From DQ towards DQG, one inequality at a time: triplet CCO, (6e, 6o)

The model geometry, chosen for the triplet, is linear, with these bond lengths in Å: C1–C2 1.36; C2–O 1.16. H is the Coulomb Hamiltonian of 6 electrons in the 6 natural orbitals of a ³A₂ CASSCF/def2-TZVP solution, with 7 inner orbitals (7 a₁) kept full. This finite model is defined by its integrals in double precision, and its lower bounds say nothing about the continuum.

Orbitals (C2v labels; main atomic weights):
1 (b₁), 2 (b₂): π(C2–O); O 2p 66%, C2 2p 31%
3 (b₁), 4 (b₂): mixed π; C1 2p 66%, C2 2p 17%
5 (b₁), 6 (b₂): π*(C1–C2, C2–O); C2 2p 46%, C1 2p 24%, non-valence 15%

The determinant Φ with occupations |221100⟩ and unpaired spins up lies at −150.5088 hartree. E is H's lowest triplet eigenvalue, in millihartree (mEh) from there, and −E will be called the correlation energy. Starting from the DQ lower bound, how much does each short violated inequality of type G buy?

Energy bounds are rounded outwards (lower ones down, upper ones up). The gaps and percentages that follow come from the printed numbers.

⟨H⟩ is linear in the one- and two-electron density matrices (the moments), so its minimum under conditions that every state obeys is a lower bound, here certified in interval arithmetic. The minimizing moments are called the optimum. With annihilators a, occupations n = a†a and their total N, ⟨B†B⟩ ≥ 0 for any linear combination B of monomials aa (D), a†a† (Q) or a†a (G). With S_z = S = 1, the sum rules are ⟨X(N↑ − 4)⟩ = ⟨X(N↓ − 2)⟩ = ⟨XS₊⟩ = 0 for X = 1 or a†a.

Full CI (99 ³A₂ functions) gives a state Ψ with the leading weights |221100⟩ 0.948, |111111⟩ 0.0091, |021120⟩ 0.0060, |201102⟩ 0.0060, |121110⟩ 0.0041, |211101⟩ 0.0041 and occupations 1.956, 1.956, 1.005, 1.005, 0.038, 0.038. Ψ proves E ≤ −81.39 and is numerically exact, so a lower bound's gap to that is its own slack. DQ gives E ≥ −286.0, a gap of 251% of the correlation energy, and DQG gives E ≥ −84.82 (4.2%, in 0.5 s). Each step below finds a few monomials that expose a violation in the last optimum, imposes the condition on all their combinations (a small block of its matrix), and minimizes again. Progress is given as a share of the way from DQ to DQG. Moments are uncertified, and those of the DQ optimum include the occupations 1.747, 1.747, 1.035, 1.035, 0.218, 0.218.

Step 1. The optimum violates G on orbitals 2 [π(C2–O)] and 3 [mixed π]. For B = a†₃↑a₂↓, B†B = n₂↓(1−n₃↑) = n₂↓ − n₂↓n₃↑ has the mean 0.006 in Ψ, but −0.032 in that optimum. Then E ≥ −285.8, up by 0.2, and 0.1% of the way.

Step 2. The optimum violates G on orbitals 1, 2 [π(C2–O)] and 3, 4 [mixed π]. Take B₁ = a†₃↑a₁↓ and B₂ = a†₄↑a₂↓.
rounded mean of | Ψ | after step 1
B₁†B₁ = n₁↓(1−n₃↑) = n₁↓ − n₁↓n₃↑ | 0.005 | 0.051
B₂†B₂ = n₂↓(1−n₄↑) = n₂↓ − n₂↓n₄↑ | 0.005 | 0.044
B₁†B₂ = a†₁↓a₃↑a†₄↑a₂↓ = −a†₁↓a†₄↑a₃↑a₂↓ | 0.001 | −0.087
In the last column the cross term's size exceeds the Cauchy–Schwarz limit √(0.051×0.044) = 0.047. For B = B₁ + B₂, ⟨B†B⟩ = 0.051 + 0.044 − 2×0.087 = −0.079, against 0.012 in Ψ. Then E ≥ −285.4, up by 0.4, and 0.3% of the way.

Step 3. The optimum violates G on orbitals 1 [π(C2–O)] and 4 [mixed π]. For B = a†₄↑a₁↓, B†B = n₁↓(1−n₄↑) = n₁↓ − n₁↓n₄↑ has the mean 0.006 in Ψ, but −0.033 in that optimum. Then E ≥ −285.1, up by 0.3, and 0.4% of the way.

Step 4. The optimum violates G on orbitals 5, 6 [π*(C1–C2, C2–O)]. For B = a†₅↑a₆↓, B†B = (1−n₅↑)n₆↓ = n₆↓ − n₅↑n₆↓ has the mean 0.011 in Ψ, but −0.026 in that optimum. Then E ≥ −284.3, up by 0.8, and 0.8% of the way.

Step 5. The optimum violates G on orbitals 5, 6 [π*(C1–C2, C2–O)]. For B = a†₆↑a₅↓, B†B = n₅↓(1−n₆↑) = n₅↓ − n₅↓n₆↑ has the mean 0.011 in Ψ, but −0.024 in that optimum. Then E ≥ −283.4, up by 0.9, and 1.3% of the way.

Step 6. The optimum violates G on orbitals 1 [π(C2–O)], 4 [mixed π] and 5 [π*(C1–C2, C2–O)]. Take B₁ = a†₅↑a₄↓ and B₂ = a†₄↑a₁↓.
rounded mean of | Ψ | after step 5
B₁†B₁ = n₄↓(1−n₅↑) = n₄↓ − n₄↓n₅↑ | 0.010 | 0.017
B₂†B₂ = n₁↓(1−n₄↑) = n₁↓ − n₁↓n₄↑ | 0.006 | 0.000
B₁†B₂ = a†₄↓a₅↑a†₄↑a₁↓ = a†₄↑a†₄↓a₅↑a₁↓ | 0.001 | −0.038
In the last column B₂ has a mean square of about zero, which by Cauchy–Schwarz leaves no room for such a cross term. For B = B₁ + B₂, ⟨B†B⟩ = 0.017 + 0.000 − 2×0.038 = −0.059, against 0.018 in Ψ. Then E ≥ −283.1, up by 0.3, and 1.4% of the way.

Step 7. The optimum violates G on orbitals 1, 2 [π(C2–O)]. Take B₁ = a†₂↑a₂↓ and B₂ = a†₁↑a₁↓.
rounded mean of | Ψ | after step 6
B₁†B₁ = (1−n₂↑)n₂↓ = n₂↓ − n₂↑n₂↓ | 0.007 | −0.004
B₂†B₂ = (1−n₁↑)n₁↓ = n₁↓ − n₁↑n₁↓ | 0.007 | −0.005
B₁†B₂ = a†₂↓a₂↑a†₁↑a₁↓ = a†₁↑a†₂↓a₂↑a₁↓ | −0.002 | 0.025
The last column's −0.005 for B₂ is already impossible, and the cross term makes it worse. For B = B₁ − B₂, ⟨B†B⟩ = −0.004 − 0.005 − 2×0.025 = −0.059, against 0.018 in Ψ. Then E ≥ −282.1, up by 1.0, and 1.9% of the way.

Step 8. The optimum violates G on orbitals 1 [π(C2–O)], 3, 4 [mixed π] and 5, 6 [π*(C1–C2, C2–O)]. Take B₁ = a†₆↑a₄↑, B₂ = a†₁↓a₃↓ and B₃ = a†₃↑a₅↑.
rounded mean of | Ψ | after step 7
B₁†B₁ = n₄↑(1−n₆↑) = n₄↑ − n₄↑n₆↑ | 0.976 | 0.806
B₂†B₂ = (1−n₁↓)n₃↓ = n₃↓ − n₁↓n₃↓ | 0.013 | 0.152
B₃†B₃ = (1−n₃↑)n₅↑ = n₅↑ − n₃↑n₅↑ | 0.008 | 0.095
B₁†B₂ = a†₄↑a₆↑a†₁↓a₃↓ = a†₁↓a†₄↑a₆↑a₃↓ | 0.038 | 0.237
B₁†B₃ = a†₄↑a₆↑a†₃↑a₅↑ = a†₃↑a†₄↑a₆↑a₅↑ | 0.051 | 0.208
B₂†B₃ = a†₃↓a₁↓a†₃↑a₅↑ = −a†₃↑a†₃↓a₅↑a₁↓ | 0.005 | −0.035
For B = B₁ − 2B₂ − 2B₃, the last column gives ⟨B†B⟩ = 0.806 + 4×0.152 + 4×0.095 − 4×0.237 − 4×0.208 − 8×0.035 = −0.266, against 0.744 in Ψ. Then E ≥ −282.0, up by 0.1, and 2.0% of the way.

Step 9. The optimum violates G on orbitals 3, 4 [mixed π] and 6 [π*(C1–C2, C2–O)]. Take B₁ = a†₄↑a₃↓ and B₂ = a†₆↑a₃↓.
rounded mean of | Ψ | after step 8
B₁†B₁ = n₃↓(1−n₄↑) = n₃↓ − n₃↓n₄↑ | 0.002 | 0.069
B₂†B₂ = n₃↓(1−n₆↑) = n₃↓ − n₃↓n₆↑ | 0.010 | 0.024
B₁†B₂ = −n₃↓a†₆↑a₄↑ | 0.001 | 0.066
In the last column the cross term's size exceeds the Cauchy–Schwarz limit √(0.069×0.024) = 0.041. For B = B₁ − B₂, ⟨B†B⟩ = 0.069 + 0.024 − 2×0.066 = −0.039, against 0.010 in Ψ. Then E ≥ −281.9, up by 0.1, and 2.0% of the way.

Step 10. The optimum violates G on orbitals 1, 2 [π(C2–O)] and 3, 4 [mixed π]. Take B₁ = a†₄↑a₁↓ and B₂ = a†₃↑a₂↓.
rounded mean of | Ψ | after step 9
B₁†B₁ = n₁↓(1−n₄↑) = n₁↓ − n₁↓n₄↑ | 0.006 | 0.002
B₂†B₂ = n₂↓(1−n₃↑) = n₂↓ − n₂↓n₃↑ | 0.006 | 0.000
B₁†B₂ = a†₁↓a₄↑a†₃↑a₂↓ = −a†₁↓a†₃↑a₄↑a₂↓ | 0.000 | −0.019
In the last column B₂ has a mean square of about zero, which by Cauchy–Schwarz leaves no room for such a cross term. For B = B₁ + B₂, ⟨B†B⟩ = 0.002 + 0.000 − 2×0.019 = −0.036, against 0.012 in Ψ. Then E ≥ −281.8, up by 0.1, and 2.1% of the way.

Some later steps, taken in the same way:
step | type | the block's lowest eigenvalue | E ≥ | of the way | gap over −E
15 | G | −0.028 | −280.3 | 2.8% | 244%
20 | G | −0.013 | −280.0 | 3.0% | 244%
30 | G | −0.018 | −278.4 | 3.8% | 242%
40 | G | −0.015 | −276.6 | 4.7% | 240%

At step 10, withdrawing the block of step 1, 2, 3, 4, 5, 6, 7, 8, 9 or 10 would cost under 0.1, 0.1, under 0.1, 1.4, 1.4, 0.1, 1.0, 0.2, 0.1 or 0.1 mEh. After step 40, the whole matrix still has an eigenvalue of −0.50 in G.